The mixture A₄B in a three-dimensional trap, with Gaussian forces

Four bosons A of mass 3 and one particle B of mass 1 move in ℝ³, each with p²/2m + ½mx² (ħ = ω = 1). A pair at distance r has V = 0.5 exp(−r²) for AA and V = −exp(−r²) for AB. E is the ground-state energy.

Bounds, including those on the pairs' levels, are rounded outwards (lower ones down, upper ones up). The gap and percentages come from the printed numbers.

The total mass is 12 + 1 = 13. Post's identity makes H − 3/2 a sum of pair terms ½wp² + ½kr² + V, with k = mm′/13 and w = (m + m′)²/(13mm′). Bazley's projection certifies their levels.
pair | number | k | w | √(wk) | first order | level ≥
AA | 6 | 9/13 | 4/13 | 0.4615 | 0.6923 + 0.2324 | 0.9084
AB | 4 | 3/13 | 16/39 | 0.30769 | 0.4615 − 0.2806 | 0.1003
So E ≥ 1.5 + 6 × 0.9084 + 4 × 0.1003 = 7.3516.

The internal kinetic energy of A₄ can be reshared, since any normalized mix of pᵢ − P/N, pⱼ − P′/N′ and two species' relative momentum is conjugate to r, with P and P′ their total momenta. A share s from N bosons of total mass M gives like pairs w = 4s/M, and n unlike pairs √w = Σ√(s(N − 1)²/Mn) + √((M + M′)²/13MM′n). A gives 0.75 (was 12/13) to AA and 0.25 (was 1/13) to AB (0.24 s to optimize).
pair | w, rounded down | √(wk) | first order | level ≥
AA | 0.75 × 1/3 ≥ 0.25000 | 0.4160 | 0.6240 + 0.2468 | 0.8530
AB | [√(0.25 × 3/16) + √(13/48)]² ≥ 0.54305 | 0.3540 | 0.5310 − 0.2479 | 0.2169
Now E ≥ 1.5 + 6 × 0.8530 + 4 × 0.2169 = 7.4856.

From above take exp(−½Σar²), with a = 0.58 for AA and 0.37 for AB. A pair has ⟨r²⟩ = (3/2)R and ⟨exp(−r²)⟩ = (1 + R)^(−3/2), where R is its resistance in a network of conductances a. Modes within A have stiffness 4 × 0.58 + 1 × 0.37 = 2.69. Energies are rounded up.
pair | R | (3/4)a(1/m + 1/m′) | (3/4)kR | ⟨V⟩ | all such pairs
AA | 2/2.69 ≈ 0.7435 | 0.29000 | 0.38605 | 0.21719 | 5.35944
AB | (3/4)/2.69 + 1/1.480 ≈ 0.954486 | 0.37000 | 0.16520 | −0.36597 | 0.67692
With the centre of mass, E ≤ 7.5364.

So 7.4856 ≤ E ≤ 7.5364. The gap 0.0508 is 1.8% of the trial state's Σ|⟨V⟩| = 2.77, and resharing closed 73% of Post's. Gaussians of the unrounded widths overshoot the reshared levels by totals of 0.0146 for AA and 0.0361 for AB, leaving 0.0001 for the trial state's extra kinetic energy and rounding. Whether E is above the free 7.5 stays open.

Changing only AB gives:
V for AB | A's share to AB | Post | reshared | upper
exp(−r²) | 0.06 | 9.636 | 9.638 | 9.740
−0.5 exp(−r²) | 0.17 | 8.153 | 8.198 | 8.226
−2 exp(−r²) | 0.42 | 5.357 | 5.811 | 5.902